Extinction rate of an epidemic with temporary immunity

Each site of an infinite chain is empty (0) or holds a particle (infected, I, or recovered and immune, R). Strings of adjacent sites change as follows:
I → R at rate 1
R → 0 at rate 1
I0 → II and 0I → II at rate 1.5 each
I0 → 0I and 0I → I0 at rate 0.5 each
Bound the gap α above the empty state: the supremum of the rates at which the mean particle number decays exponentially from every finite start.

Bounds are rounded outwards (lower ones down, upper ones up). The percentage width comes from the printed bounds.

Let [w] count the occurrences of a pattern w, with * for any site, and let a prime denote the expected rate of change. Empty sites can be eliminated, as in [I0] = [I] − [II] − [IR]. Then
[I]′ = 2[I] − 3[II] − 1.5[IR] − 1.5[RI]
[R]′ = [I] − [R]
[II]′ = 3[I] − 6[II] − 1.5[IR] − 1.5[RI] + 4[I*I] − 3[III] + 0.5[IIR] − 4[IRI] + 0.5[RII]
[IR]′ = [II] − 2.5[IR] + 2[I*R] − 1.5[IIR] − 2[IRR] + 0.5[RIR]
[RI]′ = [II] − 2.5[RI] + 2[R*I] − 1.5[RII] + 0.5[RIR] − 2[RRI]

Lower bounds. These equations need not close. It is enough to find a combination F, at least a multiple of the particle number, with F′ ≤ −γF in every finite configuration; then α ≥ γ.
- F = 50[I] + [R] has F′ = 101[I] − [R] − 150[II] − 75[IR] − 75[RI]. On the configurations I, R, II, IR, RI, RR, −F′/F is −2.02, 1.00, −0.52, −0.49, −0.49, 1.00. In general −F′ + 2.02F = 3.02[R] + 150[II] + 75[IR] + 75[RI] ≥ 0, which does not show decay.
- F = 50[I] + [R] − 33[II] − 14[IR] − 15[RI] = 17[I] + [R] + 15[0I] + 18[I0] + 4[IR] has F′ = 2[I] − [R] + 19[II] + 9.5[IR] + 12[RI] − 132[I*I] − 28[I*R] + 99[III] + 4.5[IIR] + 132[IRI] + 28[IRR] − 30[R*I] + 6[RII] − 14.5[RIR] + 30[RRI]. On the configurations I, R, II, IR, RI, RR, −F′/F is −0.04, 1.00, −0.34, −0.28, −0.36, 1.00. In general −F′ + 0.37F = 0.14[R] + 0.18[0R] + 1.79[II] + 1.05[R0] + 1.23[RR] + 16.5[0I0] + 2[0IR] + 132[I0I] + 28[I0R] + 16.5[III] + 9[IIR] + 30[R0I] + 7.5[RII] ≥ 0, which does not show decay.

Upper bounds. Ending the process once its particles span more than 2 sites only speeds the decay. The shapes I, R, II, IR, RI, RR then have the generator G = [[−4,1,3,0,0,0], [0,−1,0,0,0,0], [0,0,−6,1,1,0], [1,0,0,−4,0,1], [1,0,0,0,−4,1], [0,2,0,0,0,−2]]. The vector f = (4, 6, 2, 5, 5, 12) has −Gf = (4, 6, 2, 4, 4, 12) ≤ 1.00f, so α ≤ 1.00. Widths 1, 2, 3, 5, 7 with f optimized give 1.00, 1.00, 1.00, 0.825, 0.543 (the last in 2 s).

An F with F′ ≥ −γF likewise gives α ≤ γ. Linear programs over the patterns up to each length, verified in integers, give:
length | α ≥ | α ≤ | seconds
1 | fails (≈ −2.0) | 1.00 | 0.2
2 | fails (≈ −0.32) | 0.721 | 0.2
3 | 0.0836 | 0.528 | 0.2
4 | 0.167 | 0.429 | 0.7
5 | 0.193 | 0.369 | 6

So 0.193 ≤ α ≤ 0.369, a width of 48% of the upper bound. Of the lengths tried, 3 is the first to prove exponential extinction.